Relaxation rate of a birth–death process with inflow

A count n = 0, 1, 2, … rises by one at rate b(n) = 2 (inflow) and falls by one at rate d(n) = n + n/(n + 5) (decay + Michaelis–Menten removal). Bound the generator's gap Δ, with no cut-off on n.

Bounds are rounded outwards (lower ones down, upper ones up), and the constant B in Hardy's inequality is rounded up. Percentages come from the printed bounds.

For any observable f, the differences f(n+1) − f(n) decay under a tridiagonal matrix whose row n is −d(n), a(n) = b(n) + d(n+1), −b(n+1). Constants drop out, so its lowest level is Δ. A positive trial vector with successive ratios v(n) gives Chen's Barta-type bound Δ ≥ inf κ(n), κ = a(n) − d(n)/v(n−1) − b(n+1)v(n).
With v = 1, κ = (n² + 11n + 35)/[(n + 5)(n + 6)], and runs 7/6, 47/42, 61/56, 77/72, 19/18, 23/22, …. Its infimum is the limit n → ∞, so Δ ≥ 1.
With v = 51/50, κ = (25n³ + 1524n² + 14364n + 43095)/[1275(n + 5)(n + 6)], and runs 1.13, 1.10, 1.09, 1.10, 1.10, 1.11, …. Its least value is at n = 2, so Δ ≥ 1.09.

From π(n+1)/π(n) = b(n)/d(n+1), the equilibrium π runs 0.175, 0.300, 0.263, 0.156, 0.070, 0.025, 0.0078, 0.0021, …, with median 2. Hardy's inequality gives Δ ≥ 1/(4B), where B is the largest product of a tail's probability and the resistance Σ1/(πb) between it and the median. From the unrounded π, the largest on each side are 0.4755 × 1.665 for n ≤ 1 and 0.1060 × 5.114 for n ≥ 4. So Δ ≥ 1/(4 × 0.792) ≥ 0.315.

To force κ ≥ x, take p(n) = b(n+1)v(n) from the pivots p(n) = a(n) − x − b(n)d(n)/p(n−1):
n | b | d | a | p at x = 1.1, rounded down | at 1.11, up
0 | 2 | 0 | 19/6 | 2.066 | 2.057
1 | 2 | 7/6 | 30/7 | 2.056 | 2.042
2 | 2 | 16/7 | 5.375 | 2.051 | 2.027
3 | 2 | 3.375 | 58/9 | 2.053 | 2.005
4 | 2 | 40/9 | 7.5 | 2.07 | 1.957
5 | 2 | 5.5 | 94/11 | 2.131 | 1.815
6 | 2 | 72/11 | 115/12 | 2.34 | 1.261
7 | 2 | 91/12 | 138/13 | 3.033 | −2.522
8 | 2 | 112/13 | 163/14 | – | –
As p(7) ≥ (3/2)b(8), continue with v = 3/2. Then κ(8 + j) − 1.1 ≥ (10j³ + 327j² + 3309j + 9824)/[30(j + 13)(j + 14)] ≥ 0, so Δ ≥ 1.1. The pivot −2.522 shows that a finite block has a level at or below 1.11, so Δ ≤ 1.11.

The same two tests, with x optimized:
pivots kept | tail v | Δ ≥ | Δ ≤ | width over the best upper bound | seconds
2 | 51/50 | 1.0941 | 2.10 | 91% | 0.1
3 | 51/50 | 1.0956 | 1.60 | 46% | 0.1
5 | 51/50 | 1.10289 | 1.203 | 9.1% | 0.1
7 | 51/50 | 1.10341 | 1.116 | 1.1% | 0.1
9 | 51/50 | 1.10353 | 1.10444 | 0.082% | 0.1
10 | 51/50 | 1.10354 | 1.10375 | 0.019% | 0.1
12 | 51/50 | 1.10354 | 1.10356 | 0.0018% | 0.1

So 1.10354 ≤ Δ ≤ 1.10356, a width of 0.0018% of the upper bound. Hardy reaches 29% of that bound, and v = 51/50 reaches 99%. The test function n has ⟨b⟩/Var n ≈ 2.00/1.81, about 1.00 times that bound (uncertified).